Magnetization curves of an Ising model on the stretched triangular lattice, with J₁, J₂ and J₃

The infinite stretched triangular lattice consists of the integer points (x, y) with x + y even, with metric R² = x² + 5y². Each site has a spin σ = ±1, and H = Σ J σᵢσⱼ, counting each pair once, with couplings labelled by symmetry class.

class | R² | example | pairs per site
1 | 4 | (0,0) to (2,0) | 1
2 | 6 | (0,0) to (1,1) | 2
3 | 14 | (0,0) to (3,1) | 2

Bound the least energy per site E₀ at each magnetization M from 0 to 1, for (J₁, J₂, J₃) = (12, −11, 7), (5, 2, −1), (4, 1, 1), (8, 4, 1) and (10, 9, 5).

With spatial averages M = ⟨σ⟩ and C = ⟨σᵢσⱼ⟩, the energy per site is E = J₁C₁ + 2J₂C₂ + 2J₃C₃. An inequality that holds in every state of a small cluster can be averaged over all the cluster's symmetry images. That makes it a linear constraint on these moments in any configuration, periodic or not. Below, a, b, c, … are the values on a cluster's sites, in order, and brackets give the classes of their pairs. Coexisting domains of two structures attain the chord between their points (M, E). Kanamori's method proves a chord to be E₀ by writing E minus the chord as a sum of nonnegative terms.

For (12, −11, 7), E = 12C₁ − 22C₂ + 14C₃. A search of periodic cells suggests these structures, with moments (M, C₁, C₂, C₃):
I: σ = −1 only where x ≡ 0, 1, 2 mod 6 (6-site cell); (0, −1/3, 1/3, −1); E = −76/3
II: σ = −1 only where x ≡ 0, 1 mod 5 (5-site cell); (1/5, −3/5, 1/5, −3/5); E = −20
III: σ = +1 everywhere; (1, 1, 1, 1); E = 4

On the pair a (0,0), b (3,1) [in class 3], L₁ = ⟨(1−a)(1−b)⟩ = 1 − 2M + C₃ ≥ 0.
On the triangle a (0,0), b (2,0), c (1,1) [ab in class 1; ac, bc in 2], ⟨(a+b−c)²⟩ = 3 + 2C₁ − 4C₂ ≥ 1, as the sum is odd, so L₂ = 1 + C₁ − 2C₂ ≥ 0.
On (−2,0), (0,0), (1,1) [ab in 1; bc in 2; ac in 3], (a+b+c)² ≥ 1 gives L₃ = 1 + C₁ + C₂ + C₃ ≥ 0.
Chord I–II is exact, as E − ((80/3)M − 76/3) = (40/3)L₁ + (34/3)L₂ + (2/3)L₃ ≥ 0.
On (0,0), (2,0) [in class 1], L₄ = ⟨(1−a)(1−b)⟩ = 1 − 2M + C₁ ≥ 0.
Chord II–III is exact, as E − (30M − 26) = 14L₁ + 11L₂ + L₄ ≥ 0.

So in a field, with energy E − hM, M = 0 for 0 < h < 80/3, M = 1/5 for 80/3 < h < 30 and M = 1 for h > 30. A linear program at fixed M also bounds E₀, starting from the range that the one-site moment leaves each term alone (Fréchet's inequalities). The table gives its bound at the M of I and II as larger clusters are admitted, and the worst gap there, relative to the 76/3 by which I beats a random arrangement with the same M, which has E = 0.

M | 0 | 1/5 | gap
each term alone (Fréchet) | −48 | −188/5 | 89%
plus L on ≤ 3 sites | −76/3 | −20 | 0

For (5, 2, −1), E = 5C₁ + 4C₂ − 2C₃. The candidates are:
IV: σ = +1 only where x ≡ 0 mod 3 (3-site cell); (−1/3, −1/3, −1/3, 1); E = −5
V: σ = −1 only where x ≡ 0 mod 3 (3-site cell); (1/3, −1/3, −1/3, 1); E = −5
III: M = 1, E = 7

On the sites of L₃, (a+b−c)² ≥ 1 gives L₅ = 1 + C₁ − C₂ − C₃ ≥ 0.
On the sites of L₂, (a+b+c)² ≥ 1 gives L₆ = 1 + C₁ + 2C₂ ≥ 0.
Chord IV–V is exact, as E + 5 = 2L₅ + 3L₆ ≥ 0.
On (0,0), (1,1) [in class 2], L₇ = ⟨(1−a)(1−b)⟩ = 1 − 2M + C₂ ≥ 0.
Chord V–III is exact, as E − (18M − 11) = 5L₄ + 4L₇ + 2(1 − C₃) ≥ 0.
So M = 1/3 for 0 < h < 18 and M = 1 for h > 18.

For (4, 1, 1), E = 4C₁ + 2C₂ + 2C₃. The candidates are:
VI: σ = −1 only where x − y ≡ 0 mod 4 (2-site cell); (0, −1, 0, 0); E = −4
II: M = 1/5, E = −16/5
VII: σ = −1 only at (0,0), with periods (4,0), (2,2) (4-site cell); (1/2, 0, 0, 0); E = 0
III: M = 1, E = 8

Chord VI–II is exact, as E − (4M − 4) = 2L₃ + 2L₄ ≥ 0.
On the parallelogram a (0,0), b (2,0), c (−1,1), d (1,1) [ab, cd in 1; ac, ad, bd in 2; bc in 3], ⟨(a+b+c+d−1)²⟩ = 5 − 8M + 4C₁ + 6C₂ + 2C₃ ≥ 1, so L₈ = 2 − 4M + 2C₁ + 3C₂ + C₃ ≥ 0.
Chord II–VII is exact, as E − ((32/3)M − 16/3) = (4/3)L₁ + (8/3)L₄ + (2/3)L₈ ≥ 0.
Chord VII–III is exact, as E − (16M − 8) = 2L₁ + 4L₄ + 2L₇ ≥ 0.
So M = 0 for 0 < h < 4, M = 1/5 for 4 < h < 32/3, M = 1/2 for 32/3 < h < 16 and M = 1 for h > 16. At M = 0 the linear program's bound, with Fréchet's inequalities always kept, drops from −4 to −32/7 without L₃. No other single L matters there.

For (8, 4, 1), E = 8C₁ + 8C₂ + 2C₃. The candidates are:
VI: M = 0, E = −8
V: M = 1/3, E = −10/3
VII: M = 1/2, E = 0
III: M = 1, E = 18

Chord VI–V is exact, as E − (14M − 8) = L₄ + L₅ + 3L₈ ≥ 0.
Chord V–VII is exact, as E − (20M − 10) = 4L₄ + 2L₇ + 2L₈ ≥ 0.
Chord VII–III is exact, as E − (36M − 18) = 2L₁ + 8L₄ + 8L₇ ≥ 0.
So M = 0 for 0 < h < 14, M = 1/3 for 14 < h < 20, M = 1/2 for 20 < h < 36 and M = 1 for h > 36.

For (10, 9, 5), E = 10C₁ + 18C₂ + 10C₃. The candidates are:
VIII: σ = −1 only where x ≡ 0 mod 2 (2-site cell); (0, 1, −1, −1); E = −18
VII: M = 1/2, E = 0
III: M = 1, E = 38

Chord VIII–VII is exact, as E − (36M − 18) = 5L₁ + 3L₇ + 5L₈ ≥ 0.
Chord VII–III is exact, as E − (76M − 38) = 10L₁ + 10L₄ + 18L₇ ≥ 0.
So M = 0 for 0 < h < 36, M = 1/2 for 36 < h < 76 and M = 1 for h > 76.

The searches whose results were kept took under 0.01 s, with candidate clusters and inequalities already listed.